At⁶²⁺ with a weaker or stronger exclusion principle

At⁶²⁺ (vanadium-like astatine) has 23 electrons and a fixed nucleus, with H = Σᵢ(−½∇ᵢ² − 85/rᵢ) + W (continuum, nonrelativistic, atomic units), where W sums 1/rᵢⱼ over 253 pairs. Suppose that the electrons were fermions with g spin states: g = 2 is the real case, and g = 23 has the same lowest energy as bosons. Bound the lowest energy E(g) for g = 1, 2, 5, 6, 8 and 23.

Bounds on energies and on their ratios are rounded outwards (lower ones down, upper ones up). Gaps and percentages come from the printed numbers.

Without W, shell n holds gn² particles at −3612.5/n²:

g | shell populations | Σ 1/(2n²) | E(g) ≥
1 | 1, 4, 9, 9 | 57/32 | −12870
2 | 2, 8, 13 | 49/18 | −19669
5 | 5, 18 | 19/4 | −34319
6 | 6, 17 | 41/8 | −37029
8 | 8, 15 | 47/8 | −42447
23 | 23 | 23/2 | −83088

Smearing the 23 electrons to Gaussians of width s lowers their repulsion, and their difference from a screening charge (charges q shaped like exp(−r²/a²)) has a positive Coulomb energy. Dropping that square gives Onsager's inequality W ≥ Σᵢu(rᵢ) − D, with u(r) = maxₛ[Σq erf(r/√(a² + s²))/r − 1/(√(2π)s)] and D = ΣΣqq′/√(π(a² + a′²)). That leaves independent electrons, whose lowest levels we add up. This holds for every g, with g(2l + 1) places in each level of −½∇² − 85/r + u.

For g = 1, (q, a) = (2.2, 0.03), (8.1, 0.093), (12.6, 0.25) gives D ≤ 1360.90 and, per electron, the lower bounds 1s −3418.17, 2s −749.68, 2p³ −741.01, 3s −293.60, 3p³ −288.86, 3d⁵ −279.69, 4s −151.64, 4p³ −149.17, 4d⁵ −144.60, so E(1) ≥ −10271.66 − 1360.90 ≥ −11633. Hartree–Fock for 1s 2s 2p³ 3s 3p³ 3d⁵ 4s 4p³ 4d⁵ gives E(1) ≤ −11538.

For g = 2, (q, a) = (1.6, 0.017), (5.5, 0.046), (7.9, 0.11), (8, 0.17) gives D ≤ 2159.43 (the unrounded sum of self-energies near 60.1, 262, 226, 150 and cross terms near 202, 128, 84.5, 411, 282, 352) and, per electron, the lower bounds 1s² −3318.93, 2s² −698.78, 2p⁶ −682.66, 3s² −272.76, 3p⁶ −265.65, 3d⁵ −253.10, so E(2) ≥ −15536.30 − 2159.43 ≥ −17696. Hartree–Fock for [Ar] 3d⁵ gives E(2) ≤ −17496.

For g = 5, (q, a) = (3.3, 0.013), (6.2, 0.038), (13.4, 0.073) gives D ≤ 4105.91 and, per electron, the lower bounds 1s⁵ −3118.66, 2s⁵ −625.29, 2p¹³ −594.50, so E(5) ≥ −26448.25 − 4105.91 ≥ −30555. Hartree–Fock for 1s⁵ 2s⁵ 2p¹³ gives E(5) ≤ −30081.

For g = 6, (q, a) = (1.5, 0.0094), (3.8, 0.018), (10.4, 0.052), (7.3, 0.087) gives D ≤ 4288.66 and, per electron, the lower bounds 1s⁶ −3094.80, 2s⁶ −622.70, 2p¹¹ −591.36, so E(6) ≥ −28809.96 − 4288.66 ≥ −33099. Hartree–Fock for 1s⁶ 2s⁶ 2p¹¹ gives E(6) ≤ −32582.

For g = 8, (q, a) = (2.2, 0.009), (4.8, 0.018), (8.1, 0.051), (7.9, 0.086) gives D ≤ 4755.42 and, per electron, the lower bounds 1s⁸ −3042.44, 2s⁸ −617.06, 2p⁷ −584.54, so E(8) ≥ −33367.78 − 4755.42 ≥ −38124. Hartree–Fock for 1s⁸ 2s⁸ 2p⁷ gives E(8) ≤ −37508.

For g = 23, (q, a) = (3.2, 0.0074), (12.6, 0.015), (7.2, 0.029) gives D ≤ 12211.64 (the unrounded sum of self-energies near 552, 4222, 713 and cross terms near 2720, 869, 3135) and, per electron, the lower bounds 1s²³ −2595.59, so E(23) ≥ −59698.57 − 12211.64 ≥ −71911. Hartree–Fock for 1s²³ gives E(23) ≤ −70266. By hand, 23 copies of exp(−ζr) with ζ = 85 − 5 × 22/16 = 78.125 give −23ζ²/2 ≤ −70190.

Each gap, split by evaluating the steps in the determinant, against its exchange and self-interaction energy X (uncertified):

g | gap | gap/upper bound's size | smearing loss | dropped square | the rest | X | gap/X
1 | 95 | 0.82% | 35 | 58 | 2 | 174 | 0.55
2 | 200 | 1.1% | 90 | 109 | 1 | 224 | 0.89
5 | 474 | 1.6% | 219 | 252 | 3 | 314 | 1.5
6 | 517 | 1.6% | 238 | 275 | 4 | 323 | 1.6
8 | 616 | 1.6% | 280 | 332 | 4 | 340 | 1.8
23 | 1645 | 2.3% | 699 | 936 | 10 | 555 | 3.0

Thomas–Fermi theory would make E proportional to g^(2/3), which ratios of the bounds can test.

g | (g/2)^(2/3) | E(g)/E(2), certified | that scaling is
1 | 0.630 | 0.652 to 0.665 | too small
5 | 1.842 | 1.699 to 1.747 | too large
6 | 2.080 | 1.841 to 1.892 | too large
8 | 2.520 | 2.119 to 2.180 | too large
23 | 5.095 | 3.970 to 4.111 | too large

So the exclusion principle costs At⁶²⁺ between 52570 and 54415 hartree.